Band bottom of a centred rectangular array of antidots with plane group cm

A particle in the infinite continuum has H = −∇²/(4π²) + V. The cell is spanned by perpendicular vectors of lengths 1 and 1.25, with the extra translation (1/2, 1/2). With centres in fractional coordinates, V = 5 in discs of radius 0.09 centred at (1/4, 1/4) and (1/4, 3/4); V = 5 in a disc of radius 0.13 centred at (0, 0.05); and V = 0 elsewhere. Bound its least energy E₀.

Bounds are rounded outwards (lower ones down, upper ones up), and each term in a sum's upper bound is rounded up. Percentage widths come from the printed numbers.

The discs fill f = 4×π×0.09²/1.25 ≈ 0.08143 and 2×π×0.13²/1.25 ≈ 0.0849487 of the cell. So ⟨V⟩ ≈ 0.83189, its variance is σ² ≈ 3.4674, and 0 ≤ E₀ ≤ 0.832. Wave vectors are listed in the reciprocal basis, so exp(2πi G·r) is periodic for integers G = (h, j) with h + j even, and |G|² = h² + 0.64j². The ground state is periodic, and every wave but the constant has kinetic energy t = |G|² ≥ 1.64. Temple's bound is ⟨V⟩ − σ²/(1.64 − ⟨V⟩) ≥ −3.46, no better than min V. Capping all those t at 1.64 lowers H to 1.64 + V minus 1.64 times the projector on the constant. So E is a lower bound if 1.64 + V − E is positive, with harmonic mean at least 1.64. At E = 0.212 that mean is 1/(0.08143/6.428 + 0.0849487/6.428 + 0.8336213/1.428) ≈ 1.6403.

The Fourier coefficients are V(G) = Σ V f F S, where F = 2J₁(x)/x at x = 2π|G| × radius, and S is the mean of exp(−2πi G·r) over the centres. Let w sum |V(G)|² over a set of equivalent G, so that by Parseval the w total σ². Off the constant, H ≥ t, so by the Schur complement any E below 1.64 with Σ w/(t − E) ≤ ⟨V⟩ − E is a lower bound. Try E = 0.118, with F and w calculated from unrounded values:

G | count | t | x | F | S | w | w/(t − 0.118) ≤
(1, 1) | 4 | 1.64 | 0.72, 1.05 | 0.936, 0.869 | 0, 0.951 − 0.309i | 0.54535 | 0.3584
(0, 2) | 2 | 2.56 | 0.90, 1.31 | 0.901, 0.801 | −1, 0.809 − 0.588i | 0.0968 | 0.0397
(2, 0) | 2 | 4 | 1.13, 1.63 | 0.848, 0.702 | −1, 1 | 0.00451 | 0.0012
(2, 2) | 4 | 6.56 | 1.45, 2.09 | 0.760, 0.544 | 1, 0.809 − 0.588i | 1.059 | 0.1644
(1, 3) | 4 | 6.76 | 1.47, 2.12 | 0.753, 0.533 | 0, 0.588 − 0.809i | 0.2048 | 0.0309
(3, 1) | 4 | 9.64 | 1.76, 2.54 | 0.661, 0.385 | 0, 0.951 − 0.309i | 0.107 | 0.0113
(0, 4) | 2 | 10.24 | 1.81, 2.61 | 0.643, 0.357 | 1, 0.309 − 0.951i | 0.2322 | 0.0230
(2, 4) | 4 | 14.24 | 2.13, 3.08 | 0.529, 0.200 | −1, 0.309 − 0.951i | 0.169 | 0.0120

The remaining 1.049, or 30% of σ², has t ≥ 14.76 and adds at most 0.0717. The total, 0.7126, is under ⟨V⟩ − E ≥ 0.7138, so E₀ ≥ 0.118, which is worse than 0.212.

Now keep all waves below t = Λ, and write [g] for a function's matrix in them. Schur's bound subtracts ([V²] − [V]²)/(Λ − E) from [V]. Capping the kinetic energy at Λ replaces [V] by [1/(Λ + V − E)]⁻¹ − Λ + E, since a positive g is at least [1/g]⁻¹. Either way, E is a lower bound if t plus that matrix has no eigenvalue below E.

waves | Λ | Ritz (upper) | Schur | capped | width/(⟨V⟩ − E₀) | time
1 | 1.64 | 0.84 | −0.67 | 0.21 | 167% | 3 ms
9 | 6.56 | 0.55 | 0.29 | 0.40 | 40% | 4 ms
23 | 14.2 | 0.468 | 0.430 | 0.436 | 8.5% | 4 ms
67 | 36 | 0.4565 | 0.4483 | 0.4490 | 2.0% | 15 ms
199 | 102 | 0.4548 | 0.4530 | 0.4530 | 0.48% | 0.1 s
593 | 306 | 0.45425 | 0.45391 | 0.45391 | 0.090% | 1.8 s

So 0.45391 ≤ E₀ ≤ 0.45425. From 67 waves on, the width falls about as Λ^−1.4. The Ritz state has kinetic energy 0.22, and 3.2% and 1.6% of its weight in the two sets of discs, which fill 8.1% and 8.5%.

Second-order perturbation theory has Σw/t ≈ 0.3325 + 0.0378 + 0.0011 + 0.1614 + 0.0303 + 0.0111 + 0.0227 + 0.0119, plus at most 0.0711. Its energy, in [0.151, 0.224], is provably too low.

At other strengths:

V scaled by | ⟨V⟩ | capped, one wave | E₀ from 199 waves
−1 | −0.832 | −3.727 | [−1.8982, −1.8911]
0.25 | 0.208 | 0.123 | [0.1735, 0.1738]
1 | 0.832 | 0.212 | [0.4530, 0.4548]
4 | 3.328 | 0.255 | [0.7387, 0.7462]